The transverse-field Ising model on a tetrahedron inside an eight-membered ring, at Γ = 3

With Pauli matrices on 12 sites, H = C − Γ Σ Xᵢ and C = Σ J ZᵢZⱼ over 26 bonds:
J = −1 on the path 5–6–…–12, 1–2, 1–3, 1–4, 1–5, 1–6, 1–12, 2–3, 2–4, 2–6, 2–7, 2–8, 3–4, 3–8, 3–9, 3–10, 4–10, 4–11, 4–12, 5–12
Bound the lowest energy E₀.

Bounds are rounded outwards (lower ones down, upper ones up), and the values g(b) are rounded down before they are summed. Errors come from the printed bounds.

C is least, −26, in 2 configurations, such as all up. So −26 − 12×3 = −62 ≤ E₀ ≤ −36, the energy with every X = 1. Give each site half of its bonds' energy, of size at most ½Σ|J|. Xᵢ anticommutes with that, so E₀ ≥ −4×√(3² + 1.5²) − 4×√(3² + 2²) − 4×√(3² + 3²) ≥ −44.810.

No off-diagonal element is positive, so E₀ ≥ min Hψ/ψ over configurations, for any ψ > 0 (Barta). Take ψ = r^(C/2) with r = 0.8283. If flipping site i raises C by 2bᵢ, then Hψ/ψ = Σ g(bᵢ) with g(b) = −b/2 − 3×0.8283ᵇ, which is at least −3.969 at b = 6, −3.413 at 4, −3.205 at 3, −3.059 at 2, −2.985 at 1, −3 at 0, −3.122 at −1, −3.373 at −2, −3.78 at −3, −4.374 at −4, −6.29 at −6. The worst configuration at each value of C:
C | configurations | down spins of the worst | Hψ/ψ
−26 | 2 | {} | 4g(6) + 4g(4) + 4g(3) ≥ −42.348
−20 | 8 | {5} | 3g(6) + 3g(4) + 3g(3) + 2g(2) + g(−3) ≥ −41.659
−18 | 8 | {6} | 2g(6) + 5g(4) + 2g(3) + 2g(1) + g(−4) ≥ −41.757
−16 | 16 | {5,6} | 2g(6) + 3g(4) + 2g(3) + 2g(2) + g(1) + g(−1) + g(−2) ≥ −40.185
−14 | 28 | {1} | 5g(4) + 3g(3) + 2g(2) + g(1) + g(−6) ≥ −42.073
−12 | 56 | {5,8} | g(6) + 4g(4) + g(3) + 2g(2) + 2g(1) + g(−3) + g(−4) ≥ −41.068
−10 | 124 | {6,8} | g(6) + 4g(4) + g(3) + g(2) + 2g(1) + g(−1) + 2g(−4) ≥ −41.725
−8 | 144 | {2,5} | 3g(4) + 2g(3) + 3g(2) + g(1) + g(0) + g(−3) + g(−6) ≥ −41.881
−6 | 204 | {3,6} | 2g(4) + g(3) + 4g(2) + 3g(1) + g(−4) + g(−6) ≥ −41.886
−4 | 440 | {5,8,10} | 3g(4) + 3g(2) + 2g(1) + g(−1) + g(−3) + 2g(−4) ≥ −41.036
−2 | 584 | {6,8,10} | 3g(4) + 2g(2) + 2g(1) + 2g(−1) + 3g(−4) ≥ −41.693
0 | 560 | {4,5,8} | 5g(2) + 3g(1) + g(0) + g(−3) + g(−4) + g(−6) ≥ −41.694
2 | 628 | {4,6,8} | 4g(2) + 3g(1) + g(0) + g(−1) + 2g(−4) + g(−6) ≥ −42.351
4 | 648 | {4,5,7,9} | 3g(2) + g(1) + 4g(0) + 3g(−3) + g(−6) ≥ −41.792
6 | 434 | {1…5,7,9,11} | 4g(2) + 4g(−1) + 4g(−4) ≥ −42.22
8 | 176 | {1,4,5,7,9} | g(1) + 4g(0) + g(−1) + 3g(−2) + 2g(−3) + g(−4) ≥ −40.16
10 | 36 | {1,2,3,5,7,9,11} | 3g(0) + 3g(−1) + 3g(−2) + g(−3) + 2g(−4) ≥ −41.013
So Barta's bound is E₀ ≥ −42.351.

The eigenvector certifies −39.84536 ≤ E₀ ≤ −39.84535. It has mean X ≈ 0.79, and weight ≈ 0.11 on the 2 minima of C. Optimized Barta and Rayleigh bounds, with sizes counted after symmetry, and errors from that upper end relative to the 3.84535 that it gains below −36:
  log ψ ∝ C (1 parameter): −42.345 (65%) and −39.511 (8.7%)
  a weight per bond (5 parameters): −42.162 (60%) and −39.528 (8.3%)
  + ZᵢZⱼ at distance 2 (10 parameters): −41.181 (35%) and −39.786 (1.5%)
  + all ZᵢZⱼ (13 parameters): −40.702 (22%) and −39.800 (1.2%)
  + any function of each bᵢ (20 parameters, 0.1 s): −40.171 (8.5%) and −39.8389 (0.17%)
Minimizing ⟨H⟩ subject only to ⟨O†O⟩ ≥ 0 needs no enumeration. It gives −40.440 (15%; 42 moments) with O spanned by 1 and single Paulis, −40.440 (15%; 110 moments) with bond ZZ too and −39.903 (1.5%; 817 moments, 1 s) with all bond strings.

The two simple lower bounds at other fields, each retuned:
Γ | anticommutation ≥ | r | Barta ≥ | E₀ ≤
0.25 | −26.19 | 0.53 | −26.25 | −26.09
1 | −28.81 | 0.672 | −28.40 | −27.50
10 | −123.01 | 0.9484 | −121.60 | −120.72